Which solvable potential comes closest to a sum of inverse powers?

In the continuum in three dimensions, H = −∇² + V(r) (ħ = 1, mass ½), with V(r) = −2/r − 1/r^(3/2). With n radial nodes, bound the levels (n = 0, ℓ = 0), (n = 1, ℓ = 0), (n = 0, ℓ = 2) and (n = 2, ℓ = 0) by pointwise comparison with solvable potentials. Errors, in brackets, are relative to the binding energy.

Bounds are rounded outwards (lower ones down, upper ones up); bounds on U − W may have an extra margin. Errors and the gap come from the printed numbers.

Let U be V plus the centrifugal term. If U − W ≥ c everywhere, min–max puts each level above c plus W's level, and U − W ≤ c puts it below. Each c is proved in interval arithmetic, for rounded parameters. Only some of the forms tried are listed. On each side the last is the best, leaving aside any that barely improves on a simpler one. Errors are measured from the middle of the node count's interval.

For n = 0, ℓ = 0, U = −2/r − 1/r^(3/2), and a validated node count gives −3.800 < E < −3.799.
- The Kratzer form, W = s(s − 1)/r² − b/r, has the level −b²/(2n + 2s)². With s = 0.77 and b = 3.41: W = −0.1771/r² − 3.41/r and U − W ≥ −0.014, tightest at r ≈ 0.12 and ∞. Adding −(3.41/1.54)² ≈ −4.903 gives E ≥ −4.92 (29%).
- The Eckart form, W = s(s − 1)α²/sinh²(αr) − bα coth(αr), has the level −b²/(2n + 2s)² − α²(n + s)² if b > 2α(n + s)². With α = 1.2, s = 0.85 and b = 4.17: W = −0.1836/sinh²(1.2r) − 5.004 coth(1.2r) and U − W ≥ 2.925, tightest at r ≈ 0.087 and 0.60. Adding −(4.17/1.7)² − 1.02² ≈ −7.057 gives E ≥ −4.14 (9.0%).
- Coulomb, with s = 1 and b = 4.17: W = −4.17/r and U − W ≤ 1.514, tightest at r ≈ 0.48. Adding −(4.17/2)² ≈ −4.347 gives E ≤ −2.83 (26%).
- From above, the search found no gain from moving s away from 1 in the Coulomb form.
The gap is 34%. This is how far the two best curves lie from U:
r | 0.11 | 0.26 | 0.56 | 1 | 1.7
probability inside r | 2% | 15% | 50% | 84% | 98%
Eckart, below | 0.09 | 0.22 | 0.003 | 0.16 | 0.64
Coulomb, above | 9.20 | 0.71 | 0.03 | 0.34 | 0.69

For n = 1, ℓ = 0, U = −2/r − 1/r^(3/2), and a validated node count gives −0.5701 < E < −0.5700.
- Kratzer, with s = 0.68 and b = 3.15: W = −0.2176/r² − 3.15/r and U − W ≥ 0, tightest at r ≈ 0.19 and ∞. Adding −(3.15/3.36)² ≈ −0.8789 gives E ≥ −0.879 (54%).
- Eckart, with α = 0.29, s = 0.79 and b = 3.58: W = −0.01395219/sinh²(0.29r) − 1.0382 coth(0.29r) and U − W ≥ 0.6352, tightest at r ≈ 0.12 and 3.1. Adding −(3.58/3.58)² − 0.5191² ≈ −1.2695 gives E ≥ −0.635 (11%).
- Coulomb, with s = 1 and b = 2.9: W = −2.9/r and U − W ≤ 0.1081, tightest at r ≈ 2.8. Adding −(2.9/4)² ≈ −0.5256 gives E ≤ −0.417 (27%).

For n = 0, ℓ = 2, U = −2/r − 1/r^(3/2) + 6/r², and a validated node count gives −0.159891 < E < −0.159890.
- Kratzer, with s = 2.75 and b = 2.21: W = 4.8125/r² − 2.21/r and U − W ≥ −0.0001, tightest at r ≈ 5.6 and ∞. Adding −(2.21/5.5)² ≈ −0.16146 gives E ≥ −0.1616 (1.1%).
- Eckart, with α = 0.028, s = 2.84 and b = 2.38: W = 0.0040968704/sinh²(0.028r) − 0.06664 coth(0.028r) and U − W ≥ 0.021653, tightest at r ≈ 9.9. Adding −(2.38/5.68)² − 0.07952² ≈ −0.181896 gives E ≥ −0.16025 (0.22%).
- The oscillator form, W = s(s − 1)/r² + b²r², has the level b(4n + 2s + 1). With s = 3 and b = 0.0359: W = 6/r² + 0.00128881r² and U − W ≤ −0.3604, tightest at r ≈ 9.9. Adding 0.0359·7 ≈ 0.2513 gives E ≤ −0.109 (32%).
- Coulomb, with s = 3 and b = 2.57: W = 6/r² − 2.57/r and U − W ≤ 0.02744, tightest at r ≈ 6.9. Adding −(2.57/6)² ≈ −0.18347 gives E ≤ −0.1560 (2.4%).

For n = 2, ℓ = 0, U = −2/r − 1/r^(3/2), and a validated node count gives −0.2040 < E < −0.2039.
- Kratzer, with s = 0.63 and b = 3.08: W = −0.2331/r² − 3.08/r and U − W ≥ 0, tightest at r = ∞. Adding −(3.08/5.26)² ≈ −0.3429 gives E ≥ −0.343 (68%).
- Eckart, with α = 0.13, s = 0.76 and b = 3.41: W = −0.00308256/sinh²(0.13r) − 0.4433 coth(0.13r) and U − W ≥ 0.2773, tightest at r ≈ 7.5. Adding −(3.41/5.52)² − 0.3588² ≈ −0.5104 gives E ≥ −0.234 (15%).
- Coulomb, with s = 1 and b = 2.57: W = −2.57/r and U − W ≤ 0.0275, tightest at r ≈ 6.9. Adding −(2.57/6)² ≈ −0.18347 gives E ≤ −0.155 (24%).

By these comparisons, the step from (n = 2, ℓ = 0) up to (n = 0, ℓ = 2) is between −0.006 and 0.078, which leaves their order open.